Consistent marginals for a spin-(½, ½, 3/2) Heisenberg strip with three sites, two squares and one octagon per cell

Each cell n ∈ ℤ has spins aₙ, bₙ and cₙ of lengths ½, ½ and 3/2 (ħ = 1), and

H = Σₙ [aₙ·cₙ + cₙ·aₙ₊₂ + aₙ·aₙ₊₁ + 2 (bₙ·cₙ₊₁ + cₙ·bₙ₊₁)].

Bound the ground-state energy per cell, e, by requiring a cluster's density matrix to look translation invariant.

Gaps and percentages come from the printed, rounded numbers.

On the consecutive sites c₁, a₂, b₂, c₂, a₃, b₃, c₃ (written c₁…c₃), sharing each term equally among its copies gives

K = (1/2) (a₂·c₂ + a₃·c₃) + c₁·a₃ + a₂·a₃ + 2 b₂·c₃ + c₁·b₂ + c₂·b₃,

whose translates add up to H. The lowest sectors of K begin at −6.676 for total spin 3/2 (46 multiplets), −6.554 for 5/2 (45) and −5.893 for 7/2 (32). So e ≥ −6.676 (bounds are verified and rounded outwards). Averaged over translations, the true state has the same reduced density matrix (marginal) on c₁…c₂ and c₂…c₃, and minimizing ⟨K⟩ under that condition raises the bound to −6.241. To see what matters, each row below requires one more operator to have the same mean on all its copies in the cluster. Each was picked for its gain and simplicity, from up to 13 tried at that step.

operator | copies' means in the previous optimal density matrix | e ≥ | part of the full gain so far
cₙ·bₙ₊₁ | −0.79, −1.25 | −6.349 | 75%
aₙ·cₙ | −1.19, −0.84 | −6.241 | 100%

The multipliers of these conditions add terms that cancel between translates. Rounded, they give the certificate

K′ = a₃·c₃ + c₁·a₃ + a₂·a₃ + 2 b₂·c₃ + 2 c₁·b₂.

The cluster also holds c₂ and b₃, which this operator leaves free but the sectors count. The lowest sectors of K′ begin at −6.2403 for total spin ½, −6.2403 for 3/2, −6.2403 for 5/2, −6.2403 for 7/2 and −6.2403 for 9/2. So e ≥ −6.241.

Matrix-product states of bond dimension χ give e ≤ −5.223 (χ = 2), −5.724 (χ = 4), −5.931 (χ = 8), −5.972 (χ = 16) and −5.982 (χ = 32). The best product state found has −4.750, so the correlation energy is about 1.232. The table's three lower bounds impose no condition, equal means for the terms of H, and equal marginals. The gap from the third to −5.982 is given relative to the correlation energy.

best cluster tried of each length | states | no condition | terms of H | marginals | gap | time
b₁…a₃ | 256 | −7.649 | −7.649 | −7.649 | 135% | 0.2 s
c₁…c₃ | 1024 | −6.676 | −6.241 | −6.241 | 21% | 0.5 s
c₁…a₄ | 2048 | −6.685 | −6.206 | −6.202 | 18% | 0.8 s
b₁…a₄ | 4096 | −6.603 | −6.205 | −6.185 | 16% | 3 s

Hence −6.185 ≤ e ≤ −5.982. The lower bound comes from the marginals on b₁…a₄, by a separate certificate that is not printed. On b₁…a₄, operators outside H close 9% of the gap left at −6.205.

uncertified mean | optimum on 7 spins | on 9 | trial state
aₙ·cₙ | −0.963 | −0.975 | −0.926
cₙ·aₙ₊₂ | −0.963 | −0.975 | −0.926
aₙ·aₙ₊₁ | −0.314 | −0.237 | −0.242
bₙ·cₙ₊₁ | −1.000 | −1.000 | −0.972
cₙ·bₙ₊₁ | −1.000 | −1.000 | −0.972

The optimum has entropy 2.00 bits on c₁…c₃ but 2.84 on c₁…c₂, a drop that no translation-invariant state can have. On b₁…a₄ the drop is 0.46 bits.

With coefficient g on O = bₙ·cₙ₊₁ + cₙ·bₙ₊₁, equal marginals within b₁…a₄ and freshly optimized trial states with χ ≤ 16 give:

g | e ≥ | e ≤ | product state | gap | ⟨O⟩ at the optimum | in the trial state
0.5 | −3.187 | −3.071 | −2.500 | 20% | −1.997 | −1.914
1 | −4.186 | −4.034 | −3.250 | 19% | −1.999 | −1.933
2 | −6.185 | −5.972 | −4.750 | 17% | −1.999 | −1.941
3 | −8.185 | −7.916 | −6.250 | 16% | −2.000 | −1.946
4 | −10.184 | −9.864 | −7.750 | 15% | −2.000 | −1.949